Weighted cluster bounds for the depleted Kondo model on the honeycomb lattice at n = 7/8

Spin-½ electrons move on an infinite two-dimensional lattice with sites A and B in each cell. Each site i of kind A also has a localized spin ½, labelled i′. Each cell's bonds, with the far end's cell offset in brackets, are A–B, B–A(1,0), B–A(0,1). Each site has three bonds.

  H = −Σ_bonds t T_ij + Σ_sites J_K S_i·S_i′,

with T_ij = Σ_σ (c†_iσ c_jσ + h.c.), n_i = n_i↑ + n_i↓ and S_i the spin at i. Here t = 1; J_K = −8 on A; J_K = 0 on B. There are n = 7/8 electrons per site, or 7/4 per cell, and e is the ground-state energy per site. How well do clusters of 2 to 6 sites, and stars, bound e from below?

Bounds are rounded outwards (lower ones down, upper ones up), and levels are rounded down unless marked “about”. Unless stated otherwise, gaps and percentages come from the printed numbers.

Single bonds. Sharing each site's terms equally among its bonds writes H as a sum of two-site operators h.
  3 per cell (1 = A, 2 = B): h = −T_12 − (8/3) S_1·S_1′. With N = 0 to 4 electrons the lowest levels are 0, −1/3 − (1/3)√10 ≥ −1.3875, −2.1977, −1/3 − (1/3)√10 ≥ −1.3875 and 0.
A bond holds N = 7/4 on average, and the cheapest mixture has N = 1 and 2, with weights 1/4 and 3/4, so e ≥ 3/2 × [1/4 × (−1.3875) + 3/4 × (−2.1977)] ≥ −2.9928.

Stars. Give each site its own terms, with μ = −0.4, and half of each of its bonds. Its neighbours then enter through a single orbital 2, with hopping ½√(Σt²).
  A: Σt² = 3 × 1², so h = −√0.75 T_12 − 8 S_1·S_1′ + 0.4 n_1, with lowest levels 0, −0.8 − 0.1√139 ≥ −1.9790, −2.4353, −0.4 − 0.1√219 ≥ −1.8799 and 0.8 for N = 0 to 4.
  B: Σt² = 3 × 1², so h = −√0.75 T_12 + 0.4 n_1, with lowest levels 0, 0.2 − 0.1√79 ≥ −0.6889, 0.4 − 0.2√79 ≥ −1.3777, 0.6 − 0.1√79 ≥ −0.2889 and 0.8 for N = 0 to 4.
So e ≥ [−2.4353 − 1.3777 − 0.4 × 1.75]/2 = −2.2565.

Upper bounds come from trial states. Uncorrelated sites, filled at random so as to minimize just the on-site terms, have energy −1. A Fermi sea among frozen local spins (a net spin of 0.31 per site) gives e ≤ −1.8791. Separate strips holding 5/6 of the bonds, in matrix-product states of bond dimension 50, give e ≤ −1.8439. A gap is the distance from a lower bound to −1.8791, relative to the energy −1 + 1.8791 = 0.8791 gained over the uncorrelated sites.

Anderson's clusters. Averaging a ground state over the lattice's symmetries keeps its energy and gives equivalent terms equal means. So if a cluster operator h has the same total coefficient, for each type of term, as one cell of H − μ Σ n_i, then 2e − 1.75μ = ⟨h⟩, which is at least the lowest level λ of h over all sectors of particle number and Sᶻ. Each bound has its own best μ, and a cluster's means refer to a mixture of the lowest states of h with the right density. The table gives the lower bound on e when each total is shared equally, and when the shares are optimized. Sites are named by position, so B10 is site B of cell (1,0).
row | sites | shape | bonds | largest sector | equal weights | optimized | gap | seconds
(a) | A00 B00 A01 | path | 2 | 28 | −2.6050 | −2.6050 | 83% | <0.1
(b) | A00 B00 A01 A10 | star | 3 | 173 | −2.3489 | −2.3489 | 53% | 0.1
(c) | A01 B01 A10 B10 A11 | path | 4 | 650 | −2.4691 | −2.3907 | 58% | 0.5
(d) | A00 B00 A01 B01 A10 | tree | 4 | 650 | −2.3901 | −2.2864 | 46% | 0.6
(e) | B00 A01 B01 A10 B10 A11 | 6-ring | 6 | 2136 | −2.2499 | −2.2499 | 42% | 0.8
(f) | A01 B01 A02 B10 A11 B11 | tree | 5 | 2136 | −2.3300 | −2.1327 | 29% | 3
With equal weights (c) and (d) each lose to some smaller cluster. At equal size, optimized (f) beats (e) despite having fewer bonds.

Number the sites as listed, from 1. Row (c) has bonds 12 25 34 45. Its optimized weights, at μ = −0.58, round to
  h = −0.76(T_12 + T_34)/2 − 2.24(T_25 + T_45)/2 − 1.45(S_1·S_1′ + S_3·S_3′)/2 − 6.55 S_5·S_5′ + 0.12(n_1 + n_3)/2 + 0.46 n_5 + 0.58(n_2 + n_4)/2.
With 0, 1, 2, … electrons the lowest levels are about 0.00, −2.21, −3.20, −3.54, −3.767, −3.766, −3.53, −2.96, −2.31, −0.71, 2.32. The proved minimum gives e ≥ [−3.7668 − 0.58 × 1.75]/2 = −2.3909. A separate certificate, not shown, has less rounded coefficients, and its own minimum over all particle numbers gives −2.3907.

Row (d) has bonds 12 23 25 34. Its optimized weights, at μ = −0.75, round to
  h = −1.41(T_12 + T_25)/2 − 1.16 T_23 − 0.43 T_34 − 2.63(S_1·S_1′ + S_5·S_5′)/2 − 5.37 S_3·S_3′ + 0.33(n_1 + n_5)/2 + 0.42 n_3 + 0.64 n_2 + 0.11 n_4.
The levels are about 0.00, −1.77, −2.87, −3.17, −3.259, −3.261, −2.97, −2.49, −1.66, 0.32, 3.00. The proved minimum gives e ≥ [−3.2614 − 0.75 × 1.75]/2 ≥ −2.2870. A separate certificate with less rounded coefficients gives −2.2864.

Row (f) has bonds 12 23 25 45 56. In its certificate, at μ = 0, h is the sum over rows of the coefficient times the average of the operators.
operators | equal share | mean at equal shares (uncertified) | optimized coefficient, rounded
T_ij, total −3:
  T_12, T_23 | 2/5 | 1.23 | 0
  T_25 | 1/5 | 0.67 | −1
  T_45, T_56 | 2/5 | 1.23 | −2
S_i·S_i′ on A, total −8:
  S_1·S_1′, S_3·S_3′ | 2/3 | 0.18 | 0
  S_5·S_5′ | 1/3 | 0.12 | −8
The levels are about 0.00, −3.00, −4.265, −4.265, −4.265, −4.265, −4.265, −4.265, −4.265, −4.265, −4.265, −3.00, 0.00. The proved minimum gives e ≥ −4.2653/2 ≥ −2.1327. Equal weights let ⟨T_45⟩ exceed ⟨T_25⟩ by 0.56, and the optimum brings both to about 1.02. Sites 1 and 3 end up unused.

Reweighting (f) gains 0.1973, or 44% of its gap at equal weights. By the unrounded bounds of separate runs, reweighting only n_i gives 26% of that gain, only T_ij gives 22% and only S_i·S_i′ gives 22%. Reweighting all but n_i gives over 99%, all but T_ij gives 44% and all but S_i·S_i′ gives 49%.

The gap 0.2536 of (f) splits among the terms of H by the difference of their uncertified means:
term | coefficient per site | mean in the bound | in the best trial state | part of the gap
T_ij | −1.5 | 1.022 | 0.853 | 0.254
S_i·S_i′ on A | −4 | 0.1499 | 0.1498 | 0.0004

Result: −2.1327 ≤ e ≤ −1.8791, a gap of 29%. The lower bound comes from row (f), as worked above.